Weighted clusters for the spin-1/2 XXZ model on the frustrated bilayer square lattice, J = (1, 1, 1), Δ = 0.5

Spins 1/2 sit on the infinite frustrated bilayer square lattice. Its 2D cell has two sites (A1, A2), and A1(1,0) is A1 shifted by (1,0) cells. Each cell's nine bonds form three symmetry classes:
class 1, J₁ = 1: A1–A1(1,0), A1–A1(0,1), A2–A2(1,0), A2–A2(0,1) (in a layer, making separate nets)
class 2, J₂ = 1: A1–A2 (rungs, making dimers)
class 3, J₃ = 1: A1–A2(1,0), A1–A2(−1,0), A1–A2(0,1), A1–A2(0,−1) (diagonals between the layers, making separate nets)
H = Σ J (SˣᵢSˣⱼ + SʸᵢSʸⱼ + Δ SᶻᵢSᶻⱼ) counts each bond once, with Δ = 0.5 and ħ = 1. Bound the ground-state energy per site, e.

Bounds are rounded outwards (lower ones down, upper ones up). Gaps and percentages come from the printed numbers.

Let t₁, t₂, t₃ be the means of ⟨SˣSˣ + SʸSʸ⟩ over each class and z₁, z₂, z₃ those of ⟨SᶻSᶻ⟩ over each class. Then e = 2t₁ + 0.5 t₂ + 2t₃ + z₁ + 0.25 z₂ + z₃. One bond splits by its total Sᶻ, with levels −0.625, 0.375, 0.125. Term by term, e ≥ −(9/2) × 0.625 = −2.8125.

Any state bounds e from above. These repeat a unit along the given cell vectors, perhaps with commuting or disjoint gates on top, so that interval arithmetic can evaluate them on the infinite lattice.
optimized unit | repeated by | e ≤
four unentangled spins | (1,1) (1,−1) | −0.875 + 10⁻⁶
four spins with 18 commuting gates exp(−iθSᶻSᶻ), one a bond, in local axes | (1,1) (1,−1) | −0.9544
one 16-site cluster | (2,−2) (1,3) | −0.9297
one 16-site cluster joined by four 4-site gates | (2,2) (2,−2) | −0.9522

For Anderson's cluster bound, spread one cell's total couplings, 4 for t₁, 1 for t₂, 4 for t₃, 2 for z₁, 0.5 for z₂ and 2 for z₃, over the matching terms in a cluster, to make an operator W. Averaged over its symmetry copies, ⟨W⟩ = 2e in the ground state, so e ≥ λ/2 for its lowest eigenvalue λ. The weights can be tuned, and other terms added with weights that cancel over equivalent places, since neither changes that average. These are six of 50 clusters tried with tuned weights, each the best trade-off of bound and simplicity in its size range, except III, picked as a weaker contrast:
I, a square with one of its 20 neighbours: A1, A1(1,0), A2(1,1), A2(0,1), A1(0,1)
II, a triangle with four of its 13 neighbours: A1, A2, A2(1,0), A2(0,1), A2(0,−1), A1(0,1), A1(0,−1)
III, a class-1 square with four of its 20 neighbours: A1, A1(1,0), A1(1,1), A1(0,1), A2, A2(1,0), A2(0,1), A2(1,1)
IV, A1 with eight of its nine neighbours: A1, A1(1,0), A1(−1,0), A1(0,1), A1(0,−1), A2(1,0), A2(−1,0), A2(0,1), A2(0,−1)
V, a class-2 bond with its eight neighbours: A1, A2, A1(1,0), A1(−1,0), A1(0,1), A1(0,−1), A2(1,0), A2(−1,0), A2(0,1), A2(0,−1)
VI, A1 with its nine neighbours and four further sites: A1, A1(−1,0), A2, A2(−1,0), A1(1,0), A2(1,0), A1(0,1), A1(0,−1), A2(0,1), A2(0,−1), A1(−1,1), A1(−1,−1), A2(−1,1), A2(−1,−1)

The table has certified lower bounds on e, with the number of free weights in brackets. The gap is from a row's best bound to the best trial state's energy, relative to that energy's magnitude, 0.9544.
cluster | sites | bonds by class | equal weights | tuned weights | added pair terms | added four-site terms | gap | seconds
I | 5 | 3+1+3 | −1.3103 | −1.3091 (8) | −1.3088 (10) | −1.3088 (18) | 37% | <0.1
II | 7 | 5+3+5 | −1.1473 | −1.1391 (10) | −1.1391 (12) | −1.1391 (50) | 19% | 0.3
III | 8 | 8+4+8 | −1.1830 | none free | none free | none free | 24% | 0.4
IV | 9 | 4+4+4 | −1.0528 | none free | −1.0528 (4) | −1.0528 (49) | 10% | 0.5
V | 10 | 8+5+8 | −1.0542 | −1.0504 (2) | none free | −1.0504 (3) | 10% | 2
VI | 14 | 16+7+16 | −1.0690 | −1.0303 (24) | −1.0174 (44) | not run | 6.6% | 19
On VI, tuned weights close 34% of the gap from −1.0690 and added pair terms 11%. The 7 sites of II beat the 8 of III by 0.0439.

Number the sites of V from 1 to 10. Each row's terms share its weight evenly.
for | terms | equal weight | mean in a ground state of that W | tuned weight
t₁ | 1–3, 1–4, 1–5, 1–6, 2–7, 2–8, 2–9, 2–10 | 4 | −0.279 | 4
t₂ | 1–2 | 0.2 | 0.233 | −0.1
t₂ | 3–7, 4–8, 5–9, 6–10 | 0.8 | 0.263 | 1.1
t₃ | 1–7, 1–8, 1–9, 1–10, 2–3, 2–4, 2–5, 2–6 | 4 | −0.279 | 4
z₁ | 1–3, 1–4, 1–5, 1–6, 2–7, 2–8, 2–9, 2–10 | 2 | −0.033 | 2
z₂ | 1–2 | 0.1 | 0.017 | 0.4
z₂ | 3–7, 4–8, 5–9, 6–10 | 0.4 | −0.013 | 0.1
z₃ | 1–7, 1–8, 1–9, 1–10, 2–3, 2–4, 2–5, 2–6 | 2 | −0.033 | 2
Equal weights let t₂ be 0.233 on 1–2 but 0.263 on the equivalent 3–7. Tuning gives these two terms the weights −0.10 and 0.28, and both means become 0.246 in a mixture of the tuned W's lowest states. For total Sᶻ = 0, 1, 2, 3, 4, W's lowest levels are −2.1010, −2.0700, −1.9705, −1.7775, −0.7098, and no other sector goes below the least of them. With these rounded weights, interval Cholesky factorization proves W ≥ −2.1010, so e ≥ −1.0505. The table's −1.0504 comes from a separate certificate, with the weights tuned to seven decimals.

The best lower bound is the table's entry for VI with added pair terms, whose certificate isn't printed. So −1.0174 ≤ e ≤ −0.9544, which is 0.0794 to 0.1424 below the unentangled state's −0.875. Diagonalizing 16 sites with periods (2,2) (2,−2) gives an uncertified −1.0134.
uncertified mean | optimum of cluster VI | best trial state | difference × coefficient in e
t₁ | −0.2667 | −0.2564 | 0.0206
t₂ | 0.2382 | 0.2378 | −0.0002
t₃ | −0.2667 | −0.2564 | 0.0206
z₁ | −0.0364 | −0.0254 | 0.0110
z₂ | 0.0118 | 0.0122 | 0.0001
z₃ | −0.0364 | −0.0254 | 0.0110
The last column adds up to 0.0631, which differs from cluster VI's gap of 0.0630 owing to rounding.

Retuning cluster V, without added terms, at other values of Δ gives these bounds, beside some of its uncertified means:
Δ | e ≥ | z₁ | z₂ | z₃
−0.1 | −0.9754 | −0.03 | 0.004 | −0.03
0.1 | −1.0004 | −0.03 | 0.004 | −0.03
0.3 | −1.0254 | −0.03 | 0.004 | −0.03
0.7 | −1.0754 | −0.03 | 0.004 | −0.03
0.9 | −1.1004 | −0.03 | 0.004 | −0.03
1.3 | −1.2961 | −0.20 | 0.19 | −0.20
Used as a trial state at another Δ, the original ground state has energy e + (2z₁ + 0.5 z₂ + 2z₃)(Δ − 0.5), which can't be below that row's bound. Since e ≤ −0.9544, Δ = 0.9 gives 2z₁ + 0.5 z₂ + 2z₃ ≥ (−1.1004 + 0.9544)/0.4 ≥ −0.365 and Δ = −0.1 gives 2z₁ + 0.5 z₂ + 2z₃ ≤ (−0.9754 + 0.9544)/(−0.6) ≤ 0.035.